The dipole moment μ_z of 1,4-naphthoquinone from density matrices under an energy cap

1,4-Naphthoquinone, C₁₀H₆O₂, has the SMILES O=C1C=CC(=O)c2ccccc12, whose order numbers its heavy atoms. It is held planar, with these (y, z) in Å and their images under y → −y: O1 (2.69, 1.27), C2 (1.46, 1.24), C3 (0.67, 2.49), C7 (−0.70, −0.05), C8 (−1.40, −1.26), C9 (−0.70, −2.47). Hydrogens lie on the outer bisectors, with C–H = 1.09 Å. Ĥ is the Coulomb Hamiltonian of 8 of its 12 valence π electrons (74 electrons in all are frozen) in 8 orbitals: π₃² π₄² π₅² π₆² of Hartree–Fock (RHF) in 6-31G, and the lowest 4 of the 6 virtual π combinations closest to the STO-3G space. Its rounded integrals define a finite-basis problem, not the continuum one. Energies are in mEh, with totals counted from E(RHF) = −531.686 Eh. The Fock levels are π₃ −511 (16% each on C10 and C9), π₄ −405 (36% each on C3 and C4), π₅ −367 (24% each on C10 and C9), π₆ −360 (31% each on C11 and C8), π₇ 65 (15% each on O1 and O6), π₈ 175 (25% each on C11 and C8), π₉ 204 and π₁₀ 277 (22% each on C2 and C5). Percentages are uncertified weights of orbitals on atoms and, below, of vectors in excitations i → a of the RHF determinant (only the largest are listed).

ψ is the lowest of 900 ¹A₁ states (in C₂v), and A is the dipole moment μ_z, Σqz over all charges q, about the centre of nuclear charge (in D). Operators are projected on these states. Enclose ⟨A⟩ in ψ by semidefinite programs over the 583 elements of the one- and two-electron density matrices, given the electron number N, the spin S and an upper bound U on the energy. Bounds are rounded outwards. Widths are taken from the printed bounds; other table entries, intermediate steps and diagnostics use unrounded values.

The one-electron matrix of A has the rounded eigenvalues −10.1, −7.6, −5, −0.5, 1.7, 6.4, 9.3, 12.6, and the frozen electrons add −16.2. Filling the unrounded ones from either end with 4 pairs gives A₋ = −63 ≤ A ≤ A₊ = 44. Shell by shell, RHF gives −16.188 (frozen electrons) + 2×4.236 (π₃) − 2×9.365 (π₄) + 2×6.117 (π₅) + 2×6.351 (π₆) ≈ −1.51. Every state has ⟨O†O⟩ ≥ 0 for O ~ aa (D), a†a† (Q) and a†a (G), and ⟨O†O + OO†⟩ ≥ 0 for aaa (T1) and a†aa (T2). For O ~ a†a that keep its spin and spatial symmetry, the eigenstate ψ also obeys 13 Brillouin equations ⟨[Ĥ, O]⟩ = 0 (B) and, being the lowest, stability, ⟨[O†, [Ĥ, O]]⟩ ≥ 0 (St). So ⟨A⟩ lies between the extremes of A over all density matrices that pass these tests and have ⟨Ĥ⟩ ≤ U; no gap is needed. With U = −51.41, from full CI, verified dual solutions give these intervals, whose widths are in units of 0.0530, the distance from RHF's −1.5111 to the uncertified true −1.4581:
conditions | largest block | seconds | energy ≥ | ⟨A⟩ | width
D and occupations ≤ 2 | 21 | 0.62 | −1561 | [−48, 41] | 1700
DQ | 21 | 0.67 | −338 | [−18, 7] | 470
DQG | 34 | 2.1 | −65 | [−4.6, 0.9] | 100
DQG + B | 34 | 2.1 | −65 | [−3.2, −0.7] | 47
DQG + T1 + T2 | 260 | 90 | −51.91 | [−2.0, −0.9] | 21
DQG + T1 + T2 + B | 260 | 93 | −51.91 | [−1.63, −1.33] | 5.7

B removes 55% of the DQG width. It cannot raise the energy bound, since the relaxed set is closed under orbital rotations. T1 and T2 take the distance from that bound to U from 13.59 to 0.5, for which a square-root law predicts a width of 5.5×√(0.5/13.59) ≈ 1.1; it is 1.1. Keeping occupations between 0 and 2, DQG + B gives [−4.2, 0.0] without D, [−4.0, 0.0] without Q and [−17, 4] without G.

On states of this N and S, with the squares O†O sorted by O's spin, the DQG certificates read, with rounded multipliers, A + 4.6 ⪰ 0.114(U − Ĥ) + squares, whose mean in ψ includes 47% from singlet G, 22% from triplet G and 13% from singlet Q; and 0.9 − A ⪰ 0.100(U − Ĥ) + squares, whose mean in ψ includes 46% from singlet G, 21% from triplet G and 14% from singlet Q. DQG's extreme one-electron density matrices (uncertified) differ most in:
element | of A | at the minimum | in ψ | at the maximum
π₆–π₇ | 2.7 | −0.202 | 0.004 | 0.102
π₅–π₈ | 3.7 | −0.129 | −0.006 | 0.124
π₆–π₉ | 2.7 | −0.041 | −0.001 | 0.085
π₄–π₈ | 1 | −0.018 | 0.014 | 0.085
The minimum has |⟨[Ĥ, O]⟩| = 130 for the rotation of π₅ into π₈, and a violated doublet T2 condition, led by a†(π₄) a(π₄) a(π₇). The maximum has |⟨[Ĥ, O]⟩| = 140 for the rotation of π₅ into π₈, and a violated doublet T2 condition, led by a†(π₄) a(π₄) a(π₇).

Looser caps give these intervals, beside the extremes over genuine states under the same cap:
cap U | all ¹A₁ states (uncertified) | DQG | DQG + B | DQG + B + St
none | – | [−63, 44] | [−61, 40] | [−33, 20]
0 (RHF) | [−7, 4] | [−9, 5] | [−5.9, 1.2] | [−5.9, 1.2]
−48.7 (CISD) | [−2.7, −0.3] | [−4.9, 1.1] | [−3.4, −0.6] | [−3.4, −0.6]
−51.41 (full CI) | [−1.498, −1.418] | [−4.6, 0.9] | [−3.2, −0.7] | [−3.2, −0.7]

Under the RHF cap, DQG + B gives a narrower interval than perfect knowledge of which density matrices belong to states would. With no cap, B and St leave 50% of DQG's interval, and B alone 94%. Every interval contains the RHF value, −1.511, so the direction of the correlation shift is not decided. ⟨A⟩ is negative, as DQG + B is the first to prove.